A particle in a convex octagon

The vertices are A(0, 0), B(2, 0), C(5, 1), D(6, 3), E(6, 4), F(5, 5), G(2, 5) and H(0, 3). Bound the lowest eigenvalue λ of the continuum −∇² with hard walls.

Bounds are rounded outwards (lower ones down, upper ones up), and mean energies are rounded up. Gaps and errors come from the printed bounds.

Each side has a linear function d that vanishes on it, and a point's distance from it is d/|∇d|.

side | function | length | value at (3, 3) | length/distance
AB | d₁ = y | 2 | 3 | 2/3
BC | d₂ = 3y + 2 − x | √10 | 8 | 5/4
CD | d₃ = y + 9 − 2x | √5 | 6 | 5/6
DE | d₄ = 6 − x | 1 | 3 | 1/3
EF | d₅ = 10 − x − y | √2 | 4 | 1/2
FG | d₆ = 5 − y | 3 | 2 | 3/2
GH | d₇ = x + 3 − y | 2√2 | 3 | 4/3
HA | d₈ = x | 3 | 3 | 1

The area is S = 24, the perimeter P = 18.641, and the last column adds up to Q = 7.4167. As d₂ + 2d₆ + d₇ = 15, the inradius is R ≤ 15/(√10 + 2 + √2) ≤ 2.281. With j = 2.4048255… the first zero of J₀, the classical inequalities for convex regions give:

name | inequality | bound
Hersch | λ ≥ (π/2R)² | 0.4742
Makai | λ ≥ (πP/4S)² | 0.3721
Faber–Krahn | λ ≥ πj²/S | 0.7570
Pólya–Szegő | λ ≤ j²Q/2S | 0.8936
Pólya | λ ≤ (πP/2S)² | 1.489

Next, |∇ψ|² = (1/10)(∂xψ + 3∂yψ)² + (1/10)(3∂xψ − ∂yψ)². The longest chords in these directions are (5/3)×(1, 3) (between G and (1/3, 0)) and (12/7)×(3, −1) (between H and (36/7, 9/7)). On a chord t×v, the squared derivative along v costs at least π²/t², so λ ≥ π²(9/250 + 49/1440) ≥ 0.6911.

Barta's bound is the infimum of −∇²φ/φ for a positive φ. With φ = d₁^0.5 d₂^0.5 d₃^0.6 d₄^0.2 d₅^0.4 d₆^0.7 d₇^0.4 d₈^0.7 that ratio is

0.25/d₁² + 2.5/d₂² + 1.2/d₃² + 0.16/d₄² + 0.48/d₅² + 0.21/d₆² + 0.48/d₇² + 0.21/d₈² − 1.5/(d₁d₂) − 0.6/(d₁d₃) + 0.4/(d₁d₅) + 0.7/(d₁d₆) + 0.4/(d₁d₇) − 3/(d₂d₃) − 0.2/(d₂d₄) + 0.8/(d₂d₅) + 2.1/(d₂d₆) + 1.6/(d₂d₇) + 0.7/(d₂d₈) − 0.48/(d₃d₄) − 0.48/(d₃d₅) + 0.84/(d₃d₆) + 1.44/(d₃d₇) + 1.68/(d₃d₈) − 0.16/(d₄d₅) + 0.16/(d₄d₇) + 0.28/(d₄d₈) − 0.56/(d₅d₆) + 0.56/(d₅d₈) − 0.56/(d₆d₇) − 0.56/(d₇d₈).

Exact Bernstein coefficients on 12 triangles show it to be at least 0.598. At (3.1, 2.5), where d = (2.5, 6.4, 5.3, 2.9, 4.4, 2.5, 3.6, 3.1), it is 0.6000. This bound is below Faber–Krahn's.

Crouzeix–Raviart elements prove λ₂ ≥ 1.70, so Temple's bound is mean − variance/(1.70 − mean). The trial states are d₁d₂d₃d₄d₅d₆d₇d₈ times a polynomial. The mean energy and variance below belong to the polynomial that is best for Temple, and Rayleigh's upper bound has its own.

degree | terms | mean | variance | Temple | Rayleigh | gap/Rayleigh | time
0 | 1 | 0.9966 | 0.65296 | 0.0683 | 0.9966 | 93% | 10 ms
1 | 3 | 0.9529 | 0.56687 | 0.1941 | 0.9352 | 79% | 10 ms
2 | 6 | 0.8950 | 0.4519 | 0.3336 | 0.8658 | 61% | 20 ms
4 | 15 | 0.8841 | 0.34033 | 0.4669 | 0.8387 | 44% | 20 ms
6 | 28 | 0.8695 | 0.2622 | 0.5537 | 0.8307 | 33% | 40 ms
8 | 45 | 0.85941 | 0.209 | 0.6107 | 0.8281 | 26% | 70 ms

Lehmann–Goerisch with 926 quintic finite-element functions gives 0.8261598 ≤ λ ≤ 0.8261627. Measured from the latter, Temple's error at degree 8 is about 110 times Rayleigh's. At B, with 161.6°, ψ grows as r^1.11, but these polynomials as r².